Ground-state phase diagram of the Ising model on the rectangular lattice

The infinite rectangular lattice consists of the integer points (x, y), with metric R² = x² + 2y². Each site has a spin σ = ±1, and H = Σ J σᵢσⱼ − Σ h σᵢ, counting each pair once, with couplings labelled by symmetry class.

class | R² | example | pairs per site
1 | 1 | (0,0) to (1,0) | 1
2 | 2 | (0,0) to (0,1) | 1
4 | 4 | (0,0) to (2,0) | 1

Bound the ground-state energy per site, E₀, for all real J₁, J₂, J₄ and h.

With spatial averages M = ⟨σ⟩ and C = ⟨σᵢσⱼ⟩, the energy per site is E = −hM + J₁C₁ + J₂C₂ + J₄C₄. An inequality that holds in every state of a small cluster can be averaged over all the cluster's symmetry images. That makes it a linear constraint on these moments in any configuration, periodic or not. Below, a, b, c, … are the values on a cluster's sites, in order, and brackets give the classes of their pairs. A star marks the image under reversal of all spins.

On the pair a (0,0), b (2,0) [in class 4], L₁ = ⟨(1−a)(1−b)⟩ = 1 − 2M + C₄ ≥ 0.
On (0,0), (0,1) [in class 2], L₂ = ⟨(1−a)(1−b)⟩ = 1 − 2M + C₂ ≥ 0.
On (0,0), (1,0) [in class 1], L₃ = ⟨(1−a)(1−b)⟩ = 1 − 2M + C₁ ≥ 0.
On the straight row a (0,0), b (1,0), c (2,0) [ab, bc in class 1; ac in 4], ⟨(a−b+c)²⟩ = 3 − 4C₁ + 2C₄ ≥ 1, as the sum is odd, so L₄ = 1 − 2C₁ + C₄ ≥ 0.
On the sites of L₄, (a+b+c)² ≥ 1 gives L₅ = 1 + 2C₁ + C₄ ≥ 0.

These and their starred images, with the obvious 1 − C₂ ≥ 0 and 1 − C₄ ≥ 0, enclose a polytope with 11 vertices, listed here up to reversal. As E is linear, its least value at a vertex bounds E₀ from below.

vertex | k with Lₖ = 0 | M | C₁ | C₂ | C₄ | E
I | 1, 2, 3, 4 | 1 | 1 | 1 | 1 | J₁ + J₂ + J₄ − h
II | 2, 2*, 4 | 0 | 1 | −1 | 1 | J₁ − J₂ + J₄
III | 3, 3*, 5 | 0 | −1 | 1 | 1 | J₂ + J₄ − J₁
IV | 2, 2*, 3, 3*, 5 | 0 | −1 | −1 | 1 | J₄ − J₁ − J₂
V | 1, 3, 5 | 1/3 | −1/3 | 1 | −1/3 | (3J₂ − J₁ − J₄ − h)/3
VI | 1, 2, 3, 5 | 1/3 | −1/3 | −1/3 | −1/3 | (−J₁ − J₂ − J₄ − h)/3
VII | 1, 1*, 4, 5 | 0 | 0 | 1 | −1 | J₂ − J₄
VIII | 1, 1*, 2, 2*, 4, 5 | 0 | 0 | −1 | −1 | −J₂ − J₄

Periodic structures realize these:
I: σ = +1 everywhere.
II: σ = −1 only where y ≡ 0 mod 2 (2-site cell).
III: σ = −1 only where x ≡ 0 mod 2 (2-site cell).
IV: σ = −1 only where x + y ≡ 0 mod 2 (2-site cell).
V: σ = −1 only where x ≡ 0 mod 3 (3-site cell).
VI: σ = −1 only where x − y ≡ 0 mod 3 (3-site cell).
VII: σ = −1 only where x ≡ 0, 1 mod 4 (4-site cell).
VIII: σ = −1 only where x + 2y ≡ 0, 1 mod 4 (4-site cell).

As all 11 are realized, the bound is always exact. A realized vertex is a ground state wherever no adjacent vertex (in brackets) is lower, for example:
VI: 2J₁ + 2J₂ + 2J₄ ≥ h (I), 4J₄ + h ≥ 2J₁ + 2J₂ (IV), J₂ ≥ 0 (V), J₁ + h ≥ 2J₂ + 2J₄ (VIII).
VII: J₁ + 2J₄ ≥ h (I), J₁ + 2J₄ + h ≥ 0 (I*), 2J₄ ≥ J₁ + h (V), 2J₄ + h ≥ J₁ (V*), J₂ ≤ 0 (VIII).
VIII: J₁ + 2J₂ + 2J₄ ≥ h (I), J₁ + 2J₂ + 2J₄ + h ≥ 0 (I*), J₁ + 2J₄ ≥ 0 (II), 2J₄ ≥ J₁ (IV), 2J₂ + 2J₄ ≥ J₁ + h (VI), 2J₂ + 2J₄ + h ≥ J₁ (VI*), J₂ ≥ 0 (VII).

The last table starts from the box in which each moment has its own range, and admits the Lₖ by cluster size. It counts the region's vertices and those that a structure realizes. The searches whose results were kept took under 0.01 s, with candidate clusters and inequalities already listed.

inequalities | vertices | realized | relative volume
none | 16 | 2 | 6.17
up to 2 sites | 9 | 5 | 1.54
up to 3 sites | 11 | 11 | 1.00